Ground-state bootstrap of a circuit of four Josephson junctions on three islands

Superconducting islands 1, 2 and 3 and the ground, 0, are joined by the junctions 1–0 (area 0.5), 1–2, 1–3 and 2–0. A junction of the default area, 1, has capacitance C and Josephson energy 6, in units of e²/2C. A further capacitance C joins each of 1–2 and 2–3. H = 4nᵀc⁻¹n + V, where c is the capacitance matrix in units of C, nⱼ = −i ∂/∂φⱼ counts Cooper pairs, with no cut-off, and
  V = −3 cos φ₁ − 6 cos φ₂ − 6 cos(φ₁ − φ₃) − 6 cos(φ₁ − φ₂).
Bound the ground energy E₀ on both sides.

Bounds, including derived ones, are rounded outwards (lower ones down, upper ones up). Gaps and growth factors come from the printed numbers.

Here c = [3.5, −2, −1; −2, 4, −1; −1, −1, 2], so the charging energy is (56n₁² + 80n₁n₂ + 96n₁n₃ + 48n₂² + 88n₂n₃ + 80n₃²)/17. The ground state is invariant under (φ₁, φ₂, φ₃) → (−φ₁, −φ₂, −φ₃). For an angle θ, write i[H, θ] = 2κm with [θ, m] = i, and V′ = i[m, V]. The stationarity of m sin tθ is the recursion 2κt⟨m cos tθ m⟩ = ⟨V′ sin tθ⟩ − ½κt³⟨cos tθ⟩. For instance, at t = 1:
  θ = φ₁: κ = 56/17, m = (7n₁ + 5n₂ + 6n₃)/7, V′ = (21 sin φ₁ + 30 sin φ₂ + 6 sin(φ₁ − φ₃) + 12 sin(φ₁ − φ₂))/7
    ⟨m cos θ m⟩ = (357 − 392⟨cos φ₁⟩ + 204⟨cos φ₂⟩ + 102⟨cos φ₃⟩ − 357⟨cos 2φ₁⟩ − 510⟨cos(φ₁ + φ₂)⟩ + 510⟨cos(φ₁ − φ₂)⟩ − 102⟨cos(2φ₁ − φ₃)⟩ − 204⟨cos(2φ₁ − φ₂)⟩)/1568
  θ = φ₁ − φ₃: κ = 40/17, m = 0.2n₁ − 0.1n₂ − 0.8n₃, V′ = 0.6 sin φ₁ − 0.6 sin φ₂ + 6 sin(φ₁ − φ₃) + 1.8 sin(φ₁ − φ₂)
    ⟨m cos θ m⟩ = (510 + 51⟨cos φ₃⟩ − 200⟨cos(φ₁ − φ₃)⟩ + 153⟨cos(φ₂ − φ₃)⟩ − 51⟨cos(2φ₁ − φ₃)⟩ + 51⟨cos(φ₁ + φ₂ − φ₃)⟩ − 51⟨cos(φ₁ − φ₂ − φ₃)⟩ − 510⟨cos(2φ₁ − 2φ₃)⟩ − 153⟨cos(2φ₁ − φ₂ − φ₃)⟩)/800

For a real periodic F, H is the local energy ε = (H exp F)/exp F plus a positive form in the operators ∂ⱼ − ∂ⱼF. Take
  F = 0.4 cos φ₁ + 0.8 cos φ₂ + 0.9 cos(φ₁ − φ₃) + 1.1 cos(φ₁ − φ₂)
  ∂₁F = −0.4 sin φ₁ − 0.9 sin(φ₁ − φ₃) − 1.1 sin(φ₁ − φ₂)
  ∂₂F = −0.8 sin φ₂ + 1.1 sin(φ₁ − φ₂)
  ∂₃F = 0.9 sin(φ₁ − φ₃)
  ε = (−1264 − 891 cos φ₁ − 1766 cos φ₂ − 72 cos φ₃ + 112 cos 2φ₁ + 320 cos(φ₁ + φ₂) − 1650 cos(φ₁ − φ₃) − 2210 cos(φ₁ − φ₂) + 384 cos 2φ₂ − 297 cos(φ₂ − φ₃) + 72 cos(2φ₁ − φ₃) + 176 cos(2φ₁ − φ₂) − 72 cos(φ₁ + φ₂ − φ₃) + 72 cos(φ₁ − φ₂ − φ₃) + 176 cos(φ₁ − 2φ₂) + 405 cos(2φ₁ − 2φ₃) + 297 cos(2φ₁ − φ₂ − φ₃) + 363 cos(2φ₁ − 2φ₂))/425
A sum of squares proves ε ≥ −14.4, so E₀ ≥ −14.4.

At level L, an operator O combines products of up to L of V's exponentials, and of up to L − 1 with one nⱼ. Every state has ⟨O†O⟩ ≥ 0, and the ground state is stationary and has ⟨O†[H, O]⟩ ≥ 0 too. The least and greatest ⟨H⟩ that they allow bound E₀, by exactly checked semidefinite duals. The gap is from the lower bound to the best trial energy, relative to the zero-point energy, E₀ − min V ≈ 7.94.

L | operators | lower, from ⟨O†O⟩ alone | lower | upper | gap | seconds
1 | 12 | −13.79 | −13.66 | none | 0.075 | 0.1
2 | 62 | −13.112 | −13.077 | −11.25 | 0.0016 | 5

Trial states give E₀ ≤ −9.48 (a product state) and E₀ ≤ −13.064 (all |nⱼ| ≤ 9). With constraints left out at level 2:

restriction | lower | distance from the best trial energy grows by
no exponential multiplies an nⱼ | −13.20 | ×10
⟨O†[H, O]⟩ ≥ 0 only at level 1, stationarity kept | −13.111 | ×3.6
no product of two exponentials | −13.135 | ×5.5
no new operator uses φ₁ − φ₃ | −13.27 | ×16
no new operator uses φ₁ − φ₂ | −13.088 | ×1.8

The constraints bound other means too. The last two columns are uncertified.

mean of | certified at level 2, with ⟨H⟩ ≤ the trial energy | an optimum of ⟨O†O⟩ ≥ 0 at level 1 | product state
cos φ₁ | [0.7438, 0.7494] | 0.75 | 0.81
cos(φ₁ − φ₂) | [0.8499, 0.8529] | 0.85 | 0.66
cos(φ₁ − φ₃) | [0.7751, 0.7846] | 0.78 | 0.50
cos φ₂ | [0.7861, 0.7918] | 0.79 | 0.82
n₁² | [1.130, 1.147] | 0.95 | 0.59
n₁n₂ | [−0.564, −0.551] | −0.49 | 0 within 10⁻⁴
n₃² | [0.510, 0.539] | 0.42 | 0.24

O = −0.1 sin φ₁ + 0.1 sin φ₂ + 0.7 sin(φ₁ − φ₃) − sin(φ₁ − φ₂) has zero mean, ⟨O[H, O]⟩ ≤ 1.36 and ⟨O²⟩ ≥ 0.348, so E₁ − E₀ ≤ 3.909 (diagonalization gives 3.511). With a flux phase of π on junction 1–2 instead, level 2 and a trial state put E₀ in [−9.241, −9.228], higher by at least 3.82. The harmonic approximation min V + ½Σω, with min V ≈ −21 and ω ≈ 3.90, 5.97, 6.93, gives −12.6, which is provably too high.